Certified correlations of the spin-1 Heisenberg distorted diamond chain

Each cell n ∈ ℤ has spins aₙ, bₙ and cₙ of length 1 (ħ = 1), and

H = Σₙ [aₙ·bₙ + cₙ·aₙ₊₁ + 2 bₙ·cₙ + 0.5 (aₙ·cₙ + bₙ·aₙ₊₁)].

Bound the mean of O = (aₙ·bₙ)², averaged over n, in every ground state, and then other correlations.

Bounds are rounded outwards (lower ones down, upper ones up). Widths come from the printed bounds.

The spectrum of O runs from 1 to 4. A matrix-product state of bond dimension χ = 48 has energy at most U = −4.9588 per cell. A ground state of H is a trial state for H + tΣₙO, so if that operator's energy is at least L(t), then t⟨O⟩ ≥ L(t) − U.

For t = 0.25, that operator is the sum of the translates of

K = a₁·b₁ + c₁·a₂ + 2 b₁·c₁ + 0.5 a₁·c₁ + 0.5 b₁·a₂ + 0.25 (a₁·b₁)².

The lowest sectors of K begin at −4.398 for total spin 0, −4.510 for 1 and −3.783 for 2. So ⟨O⟩ ≥ (−4.510 + 4.9588)/0.25 ≥ 1.795.

For t = −0.25, take

K = 0.95 a₁·b₁ + 0.05 a₂·b₂ + c₁·a₂ + 2 b₁·c₁ + 0.5 a₁·c₁ + 0.5 b₁·a₂ − 0.15 (a₁·b₁)² − 0.1 (a₂·b₂)².

The lowest sectors of K begin at −5.425 for total spin 0, −5.570 for 1 and −5.268 for 2. So ⟨O⟩ ≤ (−5.570 + 4.9588)/(−0.25) ≤ 2.445.

Averaged over translations, any state's density matrix on the consecutive sites a₁, b₁, c₁, a₂, b₂, c₂, a₃ (written a₁…a₃) has equal marginals on its first and last four spins. Minimizing the energy over all such matrices, at round values of t picked with hindsight from the optimization below, gives:

t | L(t) | ⟨O⟩
−0.1 | −5.1796 | ≤ 2.208
−0.05 | −5.0687 | ≤ 2.198
−0.02 | −5.00372 | ≤ 2.246
0.02 | −4.91882 | ≥ 1.999
0.05 | −4.8565 | ≥ 2.046
0.1 | −4.7574 | ≥ 2.014

With t optimized for each side (in places only coarsely), and shown rounded, the interval closes as follows. Each row rests on separate certificates, which are not printed. Widths are fractions of the operator's spectral range.

best cluster tried of each length, by L(0) | L(0) | best t found (lower, upper) | ⟨O⟩ | width | time
a₁…a₂ | −5.00001 | 0.1143, −0.2106 | 1.904 to 3.066 | 39% | 0.4 s
a₁…b₂ | −4.971 | 0.06536, −0.135 | 1.969 to 2.404 | 15% | 0.1 s
a₁…c₂ | −4.9686 | 0.0597, −0.127 | 2.033 to 2.400 | 12% | 0.3 s
a₁…a₃ | −4.9611 | 0.05774, −0.059 | 2.047 to 2.197 | 5.0% | 2 s

Without any U, a₁…a₃ allows 1 to 4; with U = −2.99999 (χ = 1), 1 to 3.906; with U = −4.888 (χ = 2), 1.686 to 2.561; with U = −4.921 (χ = 4), 1.781 to 2.447.

The same method bounds other means. The last two columns, from the density matrix that gives L(0) and from the trial state, are uncertified.

operator | spectral range | proved on a₁…a₃ | width | at L(0) | trial state
aₙ·bₙ | 3 | −1.352 to −1.285 | 2.2% | −1.320 | −1.310
bₙ·cₙ | 3 | −1.528 to −1.452 | 2.5% | −1.490 | −1.485
aₙ·cₙ | 3 | 0.601 to 0.711 | 3.7% | 0.660 | 0.632
(aₙ·bₙ)² | 3 | 2.047 to 2.197 | 5.0% | 2.123 | 2.086
(bₙ·cₙ)² | 3 | 2.392 to 2.611 | 7.3% | 2.502 | 2.479
cₙ·bₙ₊₁ | 3 | 0.460 to 0.572 | 3.7% | 0.518 | 0.490
aₙ·aₙ₊₁ | 3 | −0.608 to −0.386 | 7.4% | −0.508 | −0.435
bₙ·bₙ₊₁ | 3 | −0.389 to −0.233 | 5.2% | −0.318 | −0.260
aₙ·bₙ₊₁ | 3 | 0.120 to 0.364 | 8.1% | 0.290 | 0.166

These averages over n have consequences. The spins aₙ and bₙ are entangled for at least some n, as −1.285 < −1, the limit for separable states. The spins bₙ and cₙ are entangled for at least some n, as −1.452 < −1. The term 0.5 aₙ·cₙ has a positive mean energy, at least 0.300.